Frustrating spins 1/2 and 1 on an 11-site fragment of the face-centred cubic lattice

Sites 1, 2, 4, 6, 8, 10, 11 have spin s = 1/2; sites 3, 5, 7, 9 have spin s = 1. H = Σ J Sᵢ·Sⱼ over 18 bonds:
J = 1 on 1–3, 2–5, 3–4, 4–6, 4–7, 5–8, 6–8, 7–10, 8–9, 9–11
J = x on 1–2, 3–5, 3–6, 5–6, 6–7, 6–9, 7–9, 10–11
As x rises from 0, bound the first point x* at which the ground state's total spin changes.

Bounds are rounded outwards (lower ones down, upper ones up), and the intercepts and slopes of the states' lines are rounded up. Percentages come from the printed bounds.

Write H = A + xB. For x ≤ 0, Lieb–Mattis applies to the sublattices {1,2,4,8,10,11} and {3,5,6,7,9}, of spins 6×1/2 = 3 and 4×1 + 1/2 = 9/2, so S = 3/2. Let E be the lowest energy with S = 3/2, and F that of the other 7 sectors. Certified diagonalization (0.1 s) gives, at x = 0:
S | multiplets | energy ≥ | slope ⟨B⟩ ≤
1/2 | 352 | −6.982 | −0.618
3/2 | 526 | −7.166 | 2.307
5/2 | 480 | −5.983 | 3.254
7/2 | 311 | −4.728 | 3.004
9/2 | 146 | −3.250 | 4.038
The 3 sectors left out have energy ≥ −1.738.

Split B into solvable pieces, with S(…) summing spins:
  0.5 S(3,5,6)² ≥ 0.5×(1/2)×(3/2) = 0.375; likewise S(6,7,9)²
  S₁·S₂ ≥ −(1/2)×(1/2 + 1) = −0.75; likewise S₁₀·S₁₁
Subtract the squares' s(s+1) terms, 2×2 + 1×0.75 = 4.75. So B ≥ 2×0.375 − 2×0.75 − 4.75 = −5.5. By Weyl, F ≥ −6.982 − 5.5x while E's state at x = 0 gives E ≤ −7.165 + 2.307x, so x* ≥ 0.183/7.807 ≥ 0.0234.

E and F are concave, so they lie above their chords and below their states' lines ⟨A⟩ + x⟨B⟩. The spin holds while one of E's lines is under F's chords, and has changed once one of F's lines is under E's chords. A coarse scan first finds the spin changed at x = 0.5, so start there.
x = 0.5: E ≥ −7.219 with line −6.088 − 2.259x, and F ≥ −7.931 (S = 1/2) with line −6.462 − 2.934x.
  −7.165 + 2.307x minus F's chord is −0.183 at 0 and 1.9195 at 0.5, so x* ≥ 0.5×0.183/2.1025 ≥ 0.043.
  −6.462 − 2.934x minus E's chord is 0.704 at 0 and −0.71 at 0.5, so x* ≤ 0.5×0.704/1.414 ≤ 0.25.
x = 0.1: E ≥ −6.973 with line −7.122 + 1.499x, and F ≥ −7.07 (S = 1/2) with line −6.953 − 1.16x.
  −7.122 + 1.499x minus F's chord is −0.14 at 0 and 0.0979 at 0.1, so x* ≥ 0.1×0.14/0.2379 ≥ 0.058.
  −6.953 − 1.16x minus E's chord is 0.213 at 0 and −0.096 at 0.1, so x* ≤ 0.1×0.213/0.309 ≤ 0.069.
x = 0.065: E ≥ −7.0308 with line −7.1488 + 1.8171x, and F ≥ −7.0328 (S = 1/2) with line −6.9699 − 0.9655x.
  −7.1488 + 1.8171x minus F's chord is −0.1668 at 0 and 0.0021115 at 0.065, so x* ≥ 0.065×0.1668/0.1689115 ≥ 0.06418.
  −6.9699 − 0.9655x minus E's chord is 0.1961 at 0 and −0.0018575 at 0.065, so x* ≤ 0.065×0.1961/0.1979575 ≤ 0.06440.
x = 0.0643: E ≥ −7.0321 with line −7.1492 + 1.823x, and F ≥ −7.0321 (S = 1/2) with line −6.9702 − 0.9616x.
  −7.1492 + 1.823x minus F's chord is −0.1672 at 0 and 0.0001189 at 0.0643, so x* ≥ 0.0643×0.1672/0.1673189 ≥ 0.06425.
  −6.9702 − 0.9616x minus E's chord is 0.00006912 at 0.0643 and −0.001904 at 0.065, so x* ≤ 0.0643 + 0.0007×0.00006912/0.00197312 ≤ 0.06433.

So 0.06425 ≤ x* ≤ 0.06433. The width is 0.12% of the lower end, and Weyl's bound reached 36% of that end. To first order in x, S = 1/2 would cross at (−6.982 + 7.166)/(2.307 + 0.618) ≈ 0.0629. Classical spins start to cant near 0.0331. Further diagonalization finds a ground state with S = 1/2 at x = 0.0645, 0.5, 1, 1.5, 2, 3, 5 and 10.